Counting the bound states of a Hulthén potential with exponential terms

(a) A particle in three dimensions has H = −∇² + V with V = −1/(e^r − 1) − 2e^(−2r) (ħ²/2m = 1). How many levels E₀ < E₁ < … lie below the continuum among s states? Also enclose the highest of them.
(b) As in (a), with V = −1/(e^r − 1) − 10e^(−2r).

Bounds are rounded outwards (lower ones down, upper ones up). Gaps and percentages come from the rounded numbers as printed.

(a) All levels below are those among s states. On u = rψ, with u(0) = 0, H acts as −u″ + Vu. Put z = 1 − e^(−r) ∈ (0, 1), so that z′ = 1 − z and V = −1/z − 1 + 4z − 2z². The continuum starts at 0, which is also the min–max value of any level that doesn't exist.

The Hulthén potential V₀ = −3/z has levels eₙ = −(3 + (n + 1)²)²/(2n + 2)² while (n + 1)² < 3, and a continuum from −3. Since
  z(V − V₀ − 3) = 2 − 4z + 4z² − 2z³ = (1 − z)[2(z − 1/2)² + 3/2] ≥ 0
min–max gives E₁ ≥ −3 + 3 = 0. So there is at most one level among s states.

The state u = z e^(−ar) has ⟨zⁿ⁺¹⟩/⟨zⁿ⟩ = (n + 3)/(2a + n + 3), and kinetic energy a(a + 1). So ⟨H⟩ = a(a + 1) − a − 1 − 1 + 12/(2a + 3) − 12/((a + 2)(2a + 3)), which has a minimum near a = 0.202, and a = 1/5 gives E₀ ≤ 6/25 − 6/5 − 1 + 60/17 − 300/187 = −163/4675 < −0.03486. That is below 0, so the count among s states is exactly one.

For real W(r), integrating ‖u′ + Wu‖² by parts gives H = A†A + U, with A = d/dr + W and U = V + W′ − W² (it is enough to treat u that vanish near r = 0). As A†A ≥ 0, E₀ ≥ inf U, and a number lies under U if the difference can be written with no negative term. With W = a/z + b, U = −(a² + a)/z² + (−2ab + a − 1)/z − b² − 1 + 4z − 2z², and inf U is largest near a = −1.00 and b = 1.25. For W = 5/4 − 1/z,
  W′ = 1/z² − 1/z and W² = 1/z² − 5/(2z) + 25/16
  U = 1/(2z) − 41/16 + 4z − 2z²
  z(U + 1/16) = 1/2 − 5z/2 + 4z² − 2z³ = 2(1 − z)(z − 1/2)² ≥ 0
so E₀ ≥ −1/16 = −0.0625.

So −0.06250 ≤ E₀ ≤ −0.03486, a gap of 79% of its binding energy. Numerically (uncertified) E₀ ≈ −0.035121. On the same scale the lower bound misses it by 78%, and the upper by 0.74%.

(b) Put z = 1 − e^(−r) ∈ (0, 1), so that z′ = 1 − z and V = −1/z − 9 + 20z − 10z².

The Hulthén potential V₀ = −4/z has levels eₙ = −(4 + (n + 1)²)²/(2n + 2)² while (n + 1)² < 4, and a continuum from −4. Since
  z(V − V₀ − 4) = 3 − 13z + 20z² − 10z³ = (1 − z)[10(z − 1/2)² + 1/2] ≥ 0
min–max gives E₁ ≥ −4 + 4 = 0. So there is at most one level among s states.

Take u = (1 + z)φ with φ = z e^(−5r/4), so that u′/φ = 1/z − 1/4 − 13z/4. Averaging over the normalized φ², ⟨zⁿ⁺¹⟩/⟨zⁿ⟩ = 2(n + 3)/(2n + 11), so ⟨1/z²⟩ = 63/8, ⟨1/z⟩ = 9/4, ⟨z⟩ = 6/11, ⟨z²⟩ = 48/143 and ⟨z⁴⟩ = 384/2431. Then
  norm = ⟨1 + 2z + z²⟩ = 1 + 12/11 + 48/143 = 347/143
  kinetic = ⟨1/z² − 1/(2z) − 103/16 + 13z/8 + 169z²/16⟩ = 63/8 − 9/8 − 103/16 + 39/44 + 39/11 = 835/176
  potential = ⟨−1/z − 11 + z + 21z² − 10z⁴⟩ = −9/4 − 11 + 6/11 + 1008/143 − 3840/2431 = −70355/9724
and E₀ ≤ (835/176 − 70355/9724)/(347/143) < −1.0264. That is below 0, so the count among s states is exactly one.

With W = a/z + bz + kz², U = −(a² + a)/z² + (a − 1)/z − 2ab + b − 9 + (−2ak − b + 2k + 20)z − (b² + 2k + 10)z² − 2bkz³ − k²z⁴, and inf U is largest near a = −0.789, b = 4.97 and k = −3.39. For W = −3/(4z) + 29z/6 − 10z²/3,
  W′ = 3/(4z²) − 3/(4z) + 29/6 − 23z/2 + 20z²/3 and W² = 9/(16z²) − 29/4 + 5z + 841z²/36 − 290z³/9 + 100z⁴/9
  U = 3/(16z²) − 7/(4z) + 37/12 + 7z/2 − 961z²/36 + 290z³/9 − 100z⁴/9
  z²(U + 53/40) = 3/16 − 7z/4 + 529z²/120 + 7z³/2 − 961z⁴/36 + 290z⁵/9 − 100z⁶/9 = (z − 1/4)²[(z − 3/5)²[z(40/3 − 100z/9) + 13/12] + (25/4)(z − 16/25)²] + 1/320 + z/160 ≥ 0
so E₀ ≥ −53/40 = −1.325.

So −1.3250 ≤ E₀ ≤ −1.0264, a gap of 29% of its binding energy. Numerically (uncertified) E₀ ≈ −1.02921. On the same scale the lower bound misses it by 29%, and the upper by 0.27%.